A two-dimensional donor with Rashba and Dresselhaus couplings, in a Zeeman field

In effective atomic units, H = ½p² + 2σ_xp_y − σ_yp_x − 0.25σ_z − 1/r, with Pauli matrices σ. The Rashba and Dresselhaus constants are 1.5 and 0.5, with x along [110]. Enclose E, the second level with J_z = L_z + σ_z/2 ≡ 1/2 mod 2, in the 2D continuum.

Bounds, including intermediate ones, are rounded outwards (lower ones down, upper ones up). Gaps and percentages come from the printed numbers.

Without the attraction, H₀ has the lowest band ½p² − √((2p_y)² + p_x² + 0.25²). At its minimum the spin makes an angle with the field whose cosine is 0.0625, and the energy is E₀ = −2²/2 − 0.25²/8 = −257/128.

Giving 0.125p² to the attraction puts its second level in this sector, n = 3/2, at −(2/9)/0.25. Then the band of H₀ − 0.125p² starts at −2²/1.5 − 0.75·0.25²/8 ≥ −2.6726. Together, E ≥ −3.5615.

To prove E ≥ ε, show that H − ε has at most one negative eigenvalue. For a share t of the kinetic energy, write H − ε = [t(p² + λ²)/2 − 1/r] + W. The bracket is diagonal in the Sturmians, which are Coulomb functions with the common exponent λ and ⟨1/r⟩ = 1. Its entries are tλn − 1, with n = radial nodes + |m| + ½, so only the first few are negative. If W ≥ 0, then W ≥ WP(PWP)⁻¹PW for any projector P (Aronszajn), and with P on a few Sturmians that leaves a finite matrix.

Now P takes all Sturmians with n ≤ N. The upper bound is Rayleigh–Ritz's in the same shells, with its own λ, and both are checked in interval arithmetic.
N | functions | λ | t | lower | upper | gap/binding | seconds, given λ
3/2 | 4 | 2.5 | 0.19 | −3.07 | −0.4 | 8.5 | 0.01
5/2 | 9 | 2.5 | 0.14 | −2.78 | −1.65 | 3.6 | 0.01
9/2 | 25 | 2 | 0.12 | −2.52 | −2.12 | 1.3 | 0.01
13/2 | 49 | 2 | 0.094 | −2.411 | −2.255 | 0.50 | 0.01
19/2 | 100 | 2 | 0.079 | −2.341 | −2.306 | 0.11 | 0.02
27/2 | 196 | 2 | 0.075 | −2.3229 | −2.3198 | 0.0099 | 0.05
39/2 | 400 | 2 | 0.075 | −2.321245 | −2.321189 | 1.8e-4 | 0.2
49/2 | 625 | 2 | 0.075 | −2.3212175 | −2.3212156 | 6.1e-6 | 0.5
The binding energy obeys 0.3134031 ≤ E₀ − E ≤ 0.3134050, and relative gaps use its lower end. The earlier lower bound falls short of the best upper one by 396% (shared kinetic energy).

Keeping only the lowest angular momenta, at N = 27/2 and the same λ, with t searched afresh:
max abs(m) | its weight in ψ at N = 49/2 (uncertified) | lower | upper
0 | 0.0425 | −3.8 | −0.4
1 | 0.1653 | −3.07 | −1.66
2 | 0.2118 | −2.77 | −2.00
3 | 0.1757 | −2.62 | −2.13
4 | 0.1719 | −2.52 | −2.20

The best Ritz function's moments (uncertified) are ⟨1/r⟩ ≈ 0.672, ⟨r⟩ ≈ 2.21, ⟨σ_xp_y⟩ ≈ −1.86, ⟨σ_yp_x⟩ ≈ 0.210 and ⟨σ_z⟩ ≈ 0.0677.

Other levels, bounded the same way:
sector | level | lower | upper | level − E ≥ | ≤
J_z ≡ −1/2 mod 2 | 1 | −4.12142 | −4.12141 | −1.80021 | −1.80019
J_z ≡ 1/2 mod 2 | 1 | −4.30202 | −4.30201 | −1.98081 | −1.98079

Varying the Zeeman field:
Zeeman field | E₀ | binding at least | at most
0 | −2 | 0.31289 | 0.31295
0.125 | −1025/512 | 0.31293 | 0.31300
0.25 | −257/128 | 0.31340 | 0.31341
0.5 | −65/32 | 0.31555 | 0.31561
1 | −2.125 | 0.32619 | 0.32623